Where Temple's bound loses for ¹A₁, ³A₁ and ³E in HeH₄⁴⁺ (centred tetrahedron, R = 3 bohr)

Two electrons move in the continuum around fixed nuclei: He, H(2), H(3) and H(4) form a regular tetrahedron, at a distance R from H(1) at its centre, where R = 3. In atomic units Ĥ = h₁ + h₂ + 1/r₁₂, with h = −∇²/2 − 1/r_H(1) − 2/r_He − 1/r_H(2) − 1/r_H(3) − 1/r_H(4). Energies omit the nuclear repulsion, 3·1/3 + 2/3 + 3·1/4.899 + 3·2/4.899 ≈ 3.504. The point group is C3v, with H(1) at (0, 0, 0.50), He at (0, 0, −2.50) and H(2) at (2.83, 0, 1.50) and the others placed by symmetry. In each of the sectors ¹A₁ (totally symmetric), ³A₁ and ³E (transforming like x), the levels are E₀ ≤ E₁ ≤ …, with each multiplet counted once. How is a trial function's residual spread over kinetic energy, and what does weighting it gain?

Bounds are rounded outwards (lower ones and ρ down, upper ones up), and gaps and percentages come from the printed numbers. Gaps, w and w·m are rounded up, and shares of ‖r‖² down.

Certified lower bounds on the levels of h include −2.9573 (1a₁), −2.1486 (2a₁), −1.6896 (1e), −1.6077 (3a₁), −1.4433 (4a₁), −1.4237 (2e) and −1.2165 (3e). Their sums bound the levels of Ĥ, as the repulsion is positive. Bazley's projection, 1/r₁₂ ≥ (Q r₁₂ Q)⁻¹ with Q spanned by the pairs of 30 orbitals, restores part of it:

sector | some low configurations without repulsion | Bazley's E₀ ≥ | Bazley's E₁ ≥
¹A₁ | (1a₁)² −5.9146, 1a₁ 2a₁ −5.1059, 1a₁ 3a₁ −4.5650 | −4.9684 | −4.7412
³A₁ | 1a₁ 2a₁ −5.1059, 1a₁ 3a₁ −4.5650, 1a₁ 4a₁ −4.4006 | −4.7846 | −4.3139
³E | 1a₁ 1e −4.6469, 1a₁ 2e −4.3810, 1a₁ 3e −4.1738 | −4.4105 | −4.0233

For a normalized ψ of K symmetrized correlated Gaussians, λ = ⟨Ĥ⟩ is an upper bound and r = (Ĥ − λ)ψ is the residual. If λ < ρ ≤ E₁, then (Ĥ − E₀)(Ĥ − ρ) ≥ 0, which gives Temple's E₀ ≥ λ − ‖r‖²/(ρ − λ). Even with half its kinetic energy, h is certified to stay above −6.7. So with T the electrons' kinetic energy and any s > 0, Ĥ + c ≥ (T + s)/2 for c = 13.4 + s/2. Dividing the product by Ĥ + c discounts the residual's short wavelengths, and gives the weighted bound E₀ ≥ λ − μ(ρ + c)/(ρ − λ) for a certified μ ≥ 2⟨r|(T + s)⁻¹|r⟩. Both norms are rounded up far enough to cover the rounding of λ.

Both norms come from m(t) = ⟨r|exp(−tT)|r⟩, in which kinetic energies above about 1/t are damped: ‖r‖² = m(0), and μ must be at least 2∫exp(−st)m(t)dt over t > 0. That integrand is convex, so trapezoids overestimate it, and any μ ≥ Σ w·m will do. The weight w is exp(−st) times the lengths of the intervals beside t, with 2/s for the unbounded one. Each sector's first table has m for several bases, and that sum for the largest, all rounded up. Its second compares some smaller bases' gaps with their error, estimated by the height δ of their λ above the best one.

¹A₁ has ρ = −4.742, s = 5 and c = 15.9:

t | m, K = 8 | m, K = 32 | m, K = 128 | w | w·m
0 | 3.64 | 0.837 | 0.125 | 5.00×10⁻⁶ | 6.25×10⁻⁷
5×10⁻⁶ | not computed | not computed | 0.0191 | 2.00×10⁻⁵ | 3.82×10⁻⁷
2×10⁻⁵ | not computed | not computed | 0.00864 | 9.50×10⁻⁵ | 8.21×10⁻⁷
0.0001 | not computed | 0.237 | 0.00315 | 0.000480 | 1.52×10⁻⁶
0.0005 | 1.91 | 0.0985 | 0.00101 | 0.00190 | 1.92×10⁻⁶
0.002 | 0.993 | 0.0369 | 0.000319 | 0.00941 | 3.01×10⁻⁶
0.01 | 0.304 | 0.00951 | 7.55×10⁻⁵ | 0.0457 | 3.46×10⁻⁶
0.05 | 0.0811 | 0.00211 | 1.66×10⁻⁵ | 0.148 | 2.46×10⁻⁶
0.2 | 0.0153 | 0.000519 | 3.33×10⁻⁶ | 0.203 | 6.76×10⁻⁷

The sum is at most 1.49×10⁻⁵. With μ = 1.50×10⁻⁵ and λ = −4.88493 the gap is 1.50×10⁻⁵·11.158/0.14293 ≤ 0.00118, against Temple's 0.125/0.14293 ≤ 0.875. So E₀ ∈ [−4.88611, −4.88493].

K | λ | δ | ‖r‖² | μ | Temple gap/δ | weighted gap/δ
4 | −4.763 | 0.122 | 3.56 | 0.0633 | 1390 | 276
8 | −4.858 | 0.0269 | 3.64 | 0.0439 | 1167 | 157

³A₁ has ρ = −4.314, s = 5 and c = 15.9:

t | m, K = 8 | m, K = 32 | m, K = 128 | w | w·m
0 | 2.53 | 0.593 | 0.0980 | 5.00×10⁻⁶ | 4.90×10⁻⁷
5×10⁻⁶ | not computed | not computed | 0.0117 | 2.00×10⁻⁵ | 2.34×10⁻⁷
2×10⁻⁵ | not computed | not computed | 0.00495 | 9.50×10⁻⁵ | 4.71×10⁻⁷
0.0001 | not computed | 0.115 | 0.00154 | 0.000480 | 7.40×10⁻⁷
0.0005 | 1.09 | 0.0442 | 0.000437 | 0.00190 | 8.31×10⁻⁷
0.002 | 0.464 | 0.0170 | 0.000141 | 0.00941 | 1.33×10⁻⁶
0.01 | 0.134 | 0.00488 | 3.73×10⁻⁵ | 0.0457 | 1.71×10⁻⁶
0.05 | 0.0324 | 0.00126 | 9.64×10⁻⁶ | 0.148 | 1.43×10⁻⁶
0.2 | 0.00715 | 0.000268 | 2.04×10⁻⁶ | 0.203 | 4.15×10⁻⁷

The sum is at most 7.66×10⁻⁶. With μ = 7.66×10⁻⁶ and λ = −4.775731 the gap is 7.66×10⁻⁶·11.586/0.461731 ≤ 0.000193, against Temple's 0.0980/0.461731 ≤ 0.213. So E₀ ∈ [−4.775924, −4.775731].

K | λ | δ | ‖r‖² | μ | Temple gap/δ | weighted gap/δ
1 | −4.390 | 0.386 | 5.03 | 0.419 | 171 | 165
2 | −4.635 | 0.141 | 4.93 | 0.155 | 109 | 40
4 | −4.730 | 0.0457 | 3.57 | 0.0545 | 188 | 33
8 | −4.762 | 0.0137 | 2.53 | 0.0202 | 412 | 38

³E has ρ = −4.024, s = 5 and c = 15.9:

t | m, K = 8 | m, K = 32 | m, K = 128 | w | w·m
0 | 2.34 | 0.587 | 0.141 | 5.00×10⁻⁶ | 7.05×10⁻⁷
5×10⁻⁶ | not computed | not computed | 0.0232 | 2.00×10⁻⁵ | 4.64×10⁻⁷
2×10⁻⁵ | not computed | not computed | 0.00735 | 9.50×10⁻⁵ | 6.99×10⁻⁷
0.0001 | not computed | 0.107 | 0.00218 | 0.000480 | 1.05×10⁻⁶
0.0005 | 0.934 | 0.0398 | 0.000609 | 0.00190 | 1.16×10⁻⁶
0.002 | 0.374 | 0.0138 | 0.000206 | 0.00941 | 1.94×10⁻⁶
0.01 | 0.104 | 0.00369 | 6.29×10⁻⁵ | 0.0457 | 2.88×10⁻⁶
0.05 | 0.0219 | 0.000948 | 1.78×10⁻⁵ | 0.148 | 2.64×10⁻⁶
0.2 | 0.00515 | 0.000229 | 4.61×10⁻⁶ | 0.203 | 9.36×10⁻⁷

The sum is at most 1.25×10⁻⁵. With μ = 1.25×10⁻⁵ and λ = −4.405047 the gap is 1.25×10⁻⁵·11.876/0.381047 ≤ 0.000390, against Temple's 0.141/0.381047 ≤ 0.371. So E₀ ∈ [−4.405437, −4.405047].

K | λ | δ | ‖r‖² | μ | Temple gap/δ | weighted gap/δ
1 | −4.030 | 0.375 | 4.92 | 0.410 | 2187 | 2164
2 | −4.276 | 0.129 | 4.85 | 0.149 | 149 | 54
4 | −4.368 | 0.0370 | 3.53 | 0.0508 | 277 | 47
8 | −4.394 | 0.0110 | 2.34 | 0.0156 | 575 | 46
16 | −4.4027 | 0.00235 | 1.27 | 0.00349 | 1427 | 47

At most 2.72 m(t) of ‖r‖² can lie at kinetic energies T < 1/t, so the rest lies higher. That share is shown for the largest basis, using a lower bound on its ‖r‖². The table also gives the factors by which the error and the two norms fall as K grows, and the enclosure's width relative to the ionization energy (the ion's ground energy, from a separate trial function, less this level's upper bound: −2.954 + 4.884 = 1.930 for ¹A₁, −2.954 + 4.775 = 1.821 for ³A₁, −2.954 + 4.405 = 1.451 for ³E).

sector | share of ‖r‖² | K | δ falls by | μ by | ‖r‖² by | width | seconds for the largest basis
¹A₁ | 1 − 2.72·0.00864/0.124 ≥ 81% at T > 50000 | 4 → 8 | 4.5 | 1.4 | 0.98 | 0.061% | 45
³A₁ | 1 − 2.72·0.00495/0.0979 ≥ 86% at T > 50000 | 2 → 8 | 10 | 7.7 | 1.9 | 0.011% | 44
³E | 1 − 2.72·0.00735/0.140 ≥ 85% at T > 50000 | 4 → 16 | 16 | 15 | 2.8 | 0.027% | 47